Ground-state bootstrap of two planar rotors with cosine coupling

The angles φⱼ have period 2π, and nⱼ = −i ∂/∂φⱼ has no cut-off. H = n₁² + n₂² + V, with
  V = −cos(φ₁ − φ₂) + cos 3φ₁ + cos 3φ₂.
Bound the ground energy E₀ on both sides.

Bounds are rounded outwards (lower ones down, upper ones up). Gaps and growth factors come from the printed numbers, and keep two significant digits.

The ground state is invariant under (φ₁, φ₂) → (−φ₁, −φ₂) and (φ₁, φ₂) → (φ₂, φ₁). For an angle θ, write i[H, θ] = 2κm with [θ, m] = i, and V′ = i[m, V]. The stationarity of m sin tθ is the recursion 2κt⟨m cos tθ m⟩ = ⟨V′ sin tθ⟩ − ½κt³⟨cos tθ⟩. For instance, at t = 1:
  θ = 3φ₁: κ = 9, m = (1/3)n₁, V′ = (sin(φ₁ − φ₂) − 3 sin 3φ₁)/3
    ⟨m cos θ m⟩ = (−3 − 27⟨cos 3φ₁⟩ + ⟨cos(2φ₁ + φ₂)⟩ − ⟨cos(4φ₁ − φ₂)⟩ + 3⟨cos 6φ₁⟩)/108
  θ = φ₁ − φ₂: κ = 2, m = 0.5n₁ − 0.5n₂, V′ = sin(φ₁ − φ₂) − 1.5 sin 3φ₁ + 1.5 sin 3φ₂
    ⟨m cos θ m⟩ = (2 − 4⟨cos(φ₁ − φ₂)⟩ − 3⟨cos(2φ₁ + φ₂)⟩ − 3⟨cos(φ₁ + 2φ₂)⟩ − 2⟨cos(2φ₁ − 2φ₂)⟩ + 3⟨cos(4φ₁ − φ₂)⟩ + 3⟨cos(φ₁ − 4φ₂)⟩)/16

For a real periodic F, H is the local energy ε = (H exp F)/exp F plus a positive form in the operators ∂ⱼ − ∂ⱼF. Take
  F = 0.2 cos(φ₁ − φ₂) − 0.11 cos 3φ₁ − 0.11 cos 3φ₂
  ∂₁F = −0.2 sin(φ₁ − φ₂) + 0.33 sin 3φ₁
  ∂₂F = 0.2 sin(φ₁ − φ₂) + 0.33 sin 3φ₂
  ε = −0.1489 − 0.6 cos(φ₁ − φ₂) + 0.01 cos 3φ₁ + 0.066 cos(2φ₁ + φ₂) + 0.066 cos(φ₁ + 2φ₂) + 0.01 cos 3φ₂ + 0.04 cos(2φ₁ − 2φ₂) − 0.066 cos(4φ₁ − φ₂) − 0.066 cos(φ₁ − 4φ₂) + 0.05445 cos 6φ₁ + 0.05445 cos 6φ₂
A sum of squares proves ε ≥ −0.84, so E₀ ≥ −0.84. With more harmonics,
  F = 0.38 cos(φ₁ − φ₂) − 0.1 cos 3φ₁ − 0.02 cos(2φ₁ + φ₂) − 0.02 cos(φ₁ + 2φ₂) − 0.1 cos 3φ₂ + 0.01 cos(4φ₁ − φ₂) + 0.01 cos(φ₁ − 4φ₂)
  ε = −0.2381 − 0.2416 cos(φ₁ − φ₂) + 0.0734 cos 3φ₁ + 0.0216 cos(2φ₁ + φ₂) + 0.0216 cos(φ₁ + 2φ₂) + 0.0734 cos 3φ₂ + 0.1352 cos(2φ₁ − 2φ₂) + 0.056 cos(4φ₁ − φ₂) + 0.056 cos(φ₁ − 4φ₂) + 0.0436 cos 6φ₁ + 0.0116 cos(5φ₁ + φ₂) + 0.01 cos(4φ₁ + 2φ₂) + 0.0008 cos(3φ₁ + 3φ₂) + 0.0008 cos(3φ₁ − 3φ₂) + 0.01 cos(2φ₁ + 4φ₂) + 0.0116 cos(φ₁ + 5φ₂) + 0.0436 cos 6φ₂ + 0.019 cos(5φ₁ − 2φ₂) + 0.019 cos(2φ₁ − 5φ₂) − 0.012 cos(7φ₁ − φ₂) − 0.006 cos(4φ₁ − 4φ₂) − 0.012 cos(φ₁ − 7φ₂) + 0.00085 cos(8φ₁ − 2φ₂) + 0.0008 cos(5φ₁ − 5φ₂) + 0.00085 cos(2φ₁ − 8φ₂)
Now ε ≥ −0.65, so E₀ ≥ −0.65.

At level L, an operator O combines products of up to L of V's exponentials, and of up to L − 1 with one nⱼ. Every state has ⟨O†O⟩ ≥ 0, and the ground state is stationary and has ⟨O†[H, O]⟩ ≥ 0 too. The least and greatest ⟨H⟩ that they allow bound E₀, by exactly checked semidefinite duals. The gap is from the lower bound to the best trial energy, relative to the energy gained from V, −E₀ ≈ 0.346.

L | operators | lower, from ⟨O†O⟩ alone | lower | upper | gap | seconds
1 | 9 | −0.736 | −0.449 | none | 0.30 | 0.1
2 | 39 | −0.3505 | −0.34673 | 3.270 | 0.0012 | 0.4
3 | 105 | −0.346328 | −0.346308019 | 1.431 | 1.2×10⁻⁸ | 4

Trial states give E₀ ≤ −0.113 (a product state) and E₀ ≤ −0.346308015 (all |nⱼ| ≤ 15). With constraints left out at level 2:

restriction | lower | distance from the best trial energy grows by
no exponential multiplies an nⱼ | −0.3539 | ×18
only multiples of one term's angle | −0.358 | ×28
⟨O†[H, O]⟩ ≥ 0 only at level 1, stationarity kept | −0.3484 | ×5.0
no product of two exponentials | −0.368 | ×51
no new operator uses 3φ₁ or 3φ₂ | −0.401 | ×130

The constraints bound other means too. The last two columns are uncertified.

mean of | certified at level 2, with ⟨H⟩ ≤ the trial energy | an optimum of ⟨O†O⟩ ≥ 0 at level 1 | product state
cos(φ₁ − φ₂) | [0.430, 0.448] | 0.61 | 0.11
cos 3φ₁ | [−0.1213, −0.1167] | −0.30 | −0.12
n₁² | [0.160, 0.172] | 0.23 | 0.11
n₁n₂ | [−0.0997, −0.0915] | −0.060 | 0 within 10⁻⁴

Second-order perturbation theory gives −0.3611, which is provably too low.